Two-electron density-matrix bounds for singlet PdO at 2.6 Å, (12e, 8o)

The bond is stretched from 1.80 to 2.6 Å. H is the Coulomb Hamiltonian of 12 electrons in the 8 natural orbitals of a ¹B₂ CASSCF/def2-SVP (core potential on Pd) solution, with 7 inner orbitals (4 a₁, 2 b₁, 1 b₂) kept full. This finite model is defined by its integrals in double precision, and its lower bounds say nothing about the continuum.

Orbitals (C2v labels; main atomic weights):
1 (a₂): Pd 4dδ
2 (a₁): O 2sσ
3 (b₁): π*; O 2p 51%, Pd 4d 49%
4 (b₂): Pd 4dπ
5 (a₁): σ; O 2p 70%, Pd 5s 22%
6 (a₁): Pd 4dσ
7 (b₂): O 2pπ
8 (a₁): σ*; Pd 5s 59%, O 2p 28%, non-valence 10%

The determinant Φ with occupations |22220220⟩ lies at −201.5056 hartree. E is H's lowest singlet eigenvalue, in millihartree (mEh) from there, and −E will be called the correlation energy. How closely does each positivity condition bound E, and what does it forbid?

Energy bounds are rounded outwards (lower ones down, upper ones up). The gaps and percentages that follow come from the printed numbers.

⟨H⟩ is linear in the one- and two-electron density matrices (the moments), so its minimum under conditions that every state obeys is a lower bound, here certified in interval arithmetic. The minimizing moments are called the optimum. With annihilators a, occupations n = a†a and their total N, ⟨B†B⟩ ≥ 0 for any linear combination B of monomials aa (D), a†a† (Q) or a†a (G). For aaa (T1) or a†aa (T2), the three-electron terms cancel in ⟨B†B + BB†⟩ ≥ 0. The moments are spin-invariant, and obey the sum rules ⟨X(N − 12)⟩ = ⟨XS_z⟩ = 0 for X = 1 or a†a. So the 12 electrons form 21 singlet and 45 triplet pairs, and the 4 holes 3 and 3. The 337 distinct moments fill blocks of these sizes.
operators | A₁ | A₂ | B₁ | B₂
D, Q, spin 0 | 15 | 6 | 6 | 9
D, Q, spin 1 | 7 | 6 | 6 | 9
G, spin 0 | 22 | 12 | 12 | 18
G, spin 1 | 22 | 12 | 12 | 18
T1, spin 1/2 | 48 | 37 | 37 | 46
T1, spin 3/2 | 10 | 15 | 15 | 16
T2, spin 1/2 | 148 | 112 | 112 | 140
T2, spin 3/2 | 58 | 52 | 52 | 62

Full CI (84 ¹B₂ functions) gives a state Ψ with the leading weights |22222110⟩ 0.813, |22220112⟩ 0.104, |22221111⟩ 0.079, |22220211⟩ 0.0017, |22221012⟩ 0.0012, |22211220⟩ 0.00026 and occupations 2.000, 2.000, 2.000, 1.999, 1.708, 1.001, 1.000, 0.292. By symmetry Φ has no weight in it, so the correlation energy here includes a change of configuration. Another singlet lies only about 8.7 mEh higher, so an optimum may resemble a mixture of states more than Ψ. Ψ proves E ≤ −224.772 and is numerically exact, so a lower bound's gap to that is its own slack.

In the ladder, Pauli caps each spin orbital at one electron. An eigenvalue is the least value of a condition's mean square over B with coefficients of norm 1, and the last column has those below −10⁻⁵ of the next two conditions, at each optimum.
conditions | E ≥ | gap | gap over −E | seconds | eigenvalues
D | −16206 | 15981.228 | 7110% | 0.05 | Q −5.0, G −30
D+Pauli | −13847 | 13622.228 | 6060% | 0.05 | Q −1.0, G −10
DQ | −894 | 669.228 | 298% | 0.06 | G −0.98, T1 −0.50
DG | −318.3 | 93.528 | 42% | 0.08 | Q −0.36, T1 −0.27
DQG | −236.83 | 12.058 | 5.4% | 0.1 | T1 −0.045, T2 −0.070
DQG+T1 | −230.89 | 6.118 | 2.7% | 0.2 | T2 −0.036
DQG+T2 | −225.506 | 0.734 | 0.33% | 1.5 | T1 −0.0028
DQG+T1+T2 | −225.411 | 0.639 | 0.28% | 1.7 | –

D alone lets orbital 4 [Pd 4dπ] hold 5.99 electrons, and Pauli closes 15% of the D gap.

The D+Pauli optimum violates Q, for example on orbitals 1 [Pd 4dδ] and 4 [Pd 4dπ]. For B = a†₁↑a†₄↓, B†B = (1−n₁↑)(1−n₄↓) = 1 − n₁↑ − n₄↓ + n₁↑n₄↓ has the rounded mean 0.000 in Ψ, but −1.000 in that optimum. In all, Q closes 95% of the D+Pauli gap. Imposing this inequality alone gives E ≥ −12310, or 12% of the gain from Q. All of Q on these 2 orbitals gives E ≥ −10770, or 24% of that gain.

The DQ optimum violates G, for example on orbitals 6 [Pd 4dσ] and 7 [O 2pπ]. For B = a†₆↑a₇↓, B†B = (1−n₆↑)n₇↓ = n₇↓ − n₆↑n₇↓ has the mean 0.027 in Ψ, but −0.393 in that optimum. In all, G closes 98% of the DQ gap. Imposing this inequality alone gains next to nothing. All of G on these 2 orbitals gives E ≥ −891, or 0.5% of the gain from G.

The DG optimum violates Q, for example on orbital 1 [Pd 4dδ]. For B = a†₁↑a†₁↓, B†B = (1−n₁↑)(1−n₁↓) = 1 − n₁↑ − n₁↓ + n₁↑n₁↓ has the rounded mean 0.000 in Ψ, but −0.098 in that optimum. In all, Q closes 87% of the DG gap. Imposing this inequality alone gives E ≥ −314.4, or 4.8% of the gain from Q.

The DQG optimum violates T1, for example on orbitals 5 [σ] and 7 [O 2pπ]. For B = a₇↓a₇↑a₅↑ (braces are anticommutators), {B†, B} = n₅↑n₇↑n₇↓ + (1−n₅↑)(1−n₇↑)(1−n₇↓) = 1 − n₅↑ − n₇↑ − n₇↓ + n₅↑n₇↑ + n₅↑n₇↓ + n₇↑n₇↓ has the rounded mean 0.000 in Ψ, but −0.027 in that optimum. In all, T1 closes 49% of the DQG gap. Imposing this inequality alone gives E ≥ −235.46, or 23% of the gain from T1. All of T1 on these 2 orbitals gives E ≥ −235.46, or 23% of that gain.

The DQG optimum violates T2, for example on orbitals 7 [O 2pπ] and 8 [σ*]. For B = a†₈↓a₇↓a₇↑, {B†, B} = n₇↑n₇↓(1−n₈↓) + (1−n₇↑)(1−n₇↓)n₈↓ = n₈↓ + n₇↑n₇↓ − n₇↑n₈↓ − n₇↓n₈↓ has the rounded mean 0.000 in Ψ, but −0.027 in that optimum. In all, T2 closes 94% of the DQG gap. Imposing this inequality alone gives E ≥ −235.94, or 7.9% of the gain from T2. All of T2 on these 2 orbitals gives E ≥ −235.89, or 8.3% of that gain.

The DQG+T1 optimum violates T2, for example on orbitals 5 [σ], 6 [Pd 4dσ] and 8 [σ*]. Take B₁ = a†₆↓a₈↑a₆↑ and B₂ = a†₈↓a₈↑a₅↑.
rounded mean of | Ψ | DQG+T1
{B₁†, B₁} = n₆↑(1−n₆↓)n₈↑ + (1−n₆↑)n₆↓(1−n₈↑) = n₆↓ − n₆↑n₆↓ + n₆↑n₈↑ − n₆↓n₈↑ | 0.472 | 0.405
{B₂†, B₂} = n₅↑n₈↑(1−n₈↓) + (1−n₅↑)(1−n₈↑)n₈↓ | 0.054 | 0.027
{B₁†, B₂} = −[n₈↑ + (1−n₈↑)]a†₆↑a†₈↓a₆↓a₅↑ = −a†₆↑a†₈↓a₆↓a₅↑ | 0.141 | 0.121
In the last column the cross term's size exceeds the Cauchy–Schwarz limit √(0.405×0.027) = 0.105. For B = B₁ − 3B₂, ⟨B†B + BB†⟩ = 0.405 + 9×0.027 − 6×0.121 = −0.078, against 0.112 in Ψ. In all, T2 closes 90% of the DQG+T1 gap. Imposing this 2×2 block alone gives E ≥ −230.66, or 4.2% of the gain from T2. All of T2 on these 3 orbitals gives E ≥ −230.44, or 8.2% of that gain.

The optima's moments, here and above, are uncertified. In this selection, n with no arrow counts both spins, and S is an orbital's spin.
rounded mean of | Ψ | DQG+T1+T2 | DQG+T1 | DQG | DQ
n₁ | 2.000 | 1.990 | 1.951 | 1.987 | 1.012
n₂ | 2.000 | 2.000 | 1.998 | 1.999 | 1.997
n₃ | 2.000 | 1.999 | 1.999 | 1.999 | 2.000
n₄ | 1.999 | 1.974 | 1.934 | 1.929 | 1.972
n₅ | 1.708 | 1.690 | 1.649 | 1.680 | 1.441
n₆ | 1.001 | 1.033 | 1.131 | 1.100 | 1.057
n₇ | 1.000 | 1.011 | 1.060 | 1.016 | 1.001
n₈ | 0.292 | 0.302 | 0.279 | 0.290 | 1.519
a†₈↑a†₈↓a₅↓a₅↑ | −0.291 | −0.282 | −0.281 | −0.317 | −0.005
a†₈↑a†₈↓a₃↓a₃↑ | −0.010 | −0.012 | −0.017 | −0.013 | 0.000
a†₈↑a†₈↓a₂↓a₂↑ | −0.010 | −0.010 | −0.013 | −0.009 | 0.000
S₆·S₇ | −0.668 | −0.638 | −0.563 | −0.658 | −0.594
S₇·S₈ | −0.041 | −0.047 | −0.024 | −0.006 | −0.008

So −225.411 ≤ E ≤ −224.772.